Keeping one direction of a positive remainder for a hindered plane rotor

(a) A plane rotor has H = −d²/dθ² + V with V = −(1/4) cos 2θ, on 2π-periodic functions and in units of its rotational constant. E₀ is its lowest energy. Compare V with a solvable potential, then improve that bound by the Cauchy–Schwarz inequality.
(b) As in (a), with V = −(1/2) cos 2θ.

Bounds are rounded outwards (lower ones down, upper ones up). Percentages come from the rounded numbers as printed.

(a) The ground state has no node, so work among states even in θ. With c = cos θ ∈ [−1, 1], V = 1/4 − c²/2.

Without V, H₀ has the levels n², with φ = 1 at energy e₀ = 0 and a gap Δ = 1 above it. The remainder P = V + 1/4 is nonnegative,
  V + 1/4 = 1/2 − c²/2 = (1/2)(1 − c²) ≥ 0
and dropping it gives E₀ ≥ −1/4.

Keep instead P ≥ |Pφ⟩⟨Pφ|/⟨P⟩ and H₀ ≥ e₀ + Δ(1 − |φ⟩⟨φ|). Their sum exceeds e₀ by at least the lower eigenvalue δ of a 2 × 2 matrix on the span of φ and Pφ, with trace Δ + ⟨P²⟩/⟨P⟩ and determinant Δ⟨P⟩. Averaging over the normalized measure, ⟨cⁿ⁺²⟩/⟨cⁿ⟩ = (n + 1)/(n + 2) and odd moments vanish, so ⟨c²⟩ = 1/2 and ⟨c⁴⟩ = 3/8. Then
  ⟨P⟩ = ⟨−c²/2 + 1/2⟩ = −1/4 + 1/2 = 1/4
  ⟨P²⟩ = ⟨c⁴/4 − c²/2 + 1/4⟩ = 3/32 − 1/4 + 1/4 = 3/32
  trace = 1 + (3/32)/(1/4) = 11/8 and determinant = 1/4
so E₀ ≥ −1/4 + δ = −1/4 + 11/16 − √((11/16)² − 1/4) = 7/16 − √57/16 > −0.035. From above, φ itself gives E₀ ≤ −1/4 + 1/4 = 0.

So −0.035 ≤ E₀ ≤ 0.000, a gap of 14% of the zero-point energy (0.242). Numerically (uncertified) E₀ ≈ −0.0078. On the same scale the lower bounds −0.250 and −0.035 miss it by 100% and 11%, and the upper by 3.2%. The projection recovers 89% of what dropping P lost.

(b) With c = cos θ ∈ [−1, 1], V = 1/2 − c².

Without V, H₀ has the levels n², with φ = 1 at energy e₀ = 0 and a gap Δ = 1 above it. The remainder P = V + 1/2 is nonnegative,
  V + 1/2 = 1 − c² ≥ 0
and dropping it gives E₀ ≥ −1/2.

Averaging over the normalized measure, ⟨cⁿ⁺²⟩/⟨cⁿ⟩ = (n + 1)/(n + 2) and odd moments vanish, so ⟨c²⟩ = 1/2 and ⟨c⁴⟩ = 3/8. Then
  ⟨P⟩ = ⟨−c² + 1⟩ = −1/2 + 1 = 1/2
  ⟨P²⟩ = ⟨c⁴ − 2c² + 1⟩ = 3/8 − 1 + 1 = 3/8
  trace = 1 + (3/8)/(1/2) = 7/4 and determinant = 1/2
so E₀ ≥ −1/2 + δ = −1/2 + 7/8 − √((7/8)² − 1/2) = 3/8 − √17/8 > −0.141. From above, φ itself gives E₀ ≤ −1/2 + 1/2 = 0.

Take ψ = 1 + c⁴/5, so that ψ′ = −(4c³/5) sin θ. With ⟨c⁶⟩ = 5/16, ⟨c⁸⟩ = 35/128 and ⟨c¹⁰⟩ = 63/256 as well,
  norm = ⟨c⁸/25 + 2c⁴/5 + 1⟩ = 7/640 + 3/20 + 1 = 743/640
  kinetic = ⟨−16c⁸/25 + 16c⁶/25⟩ = −7/40 + 1/5 = 1/40
  potential = ⟨−c¹⁰/25 + c⁸/50 − 2c⁶/5 + c⁴/5 − c² + 1/2⟩ = −63/6400 + 7/1280 − 1/8 + 3/40 − 1/2 + 1/2 = −87/1600
and E₀ ≤ (1/40 − 87/1600)/(743/640) = −94/3715 < −0.025.

So −0.141 ≤ E₀ ≤ −0.025, a gap of 25% of the zero-point energy (0.469). Numerically (uncertified) E₀ ≈ −0.0310. On the same scale the lower bounds −0.500 and −0.141 miss it by 100% and 23%, and the upper bounds 0.000 and −0.025 by 6.6% and 1.3%. The projection recovers 77% of what dropping P lost.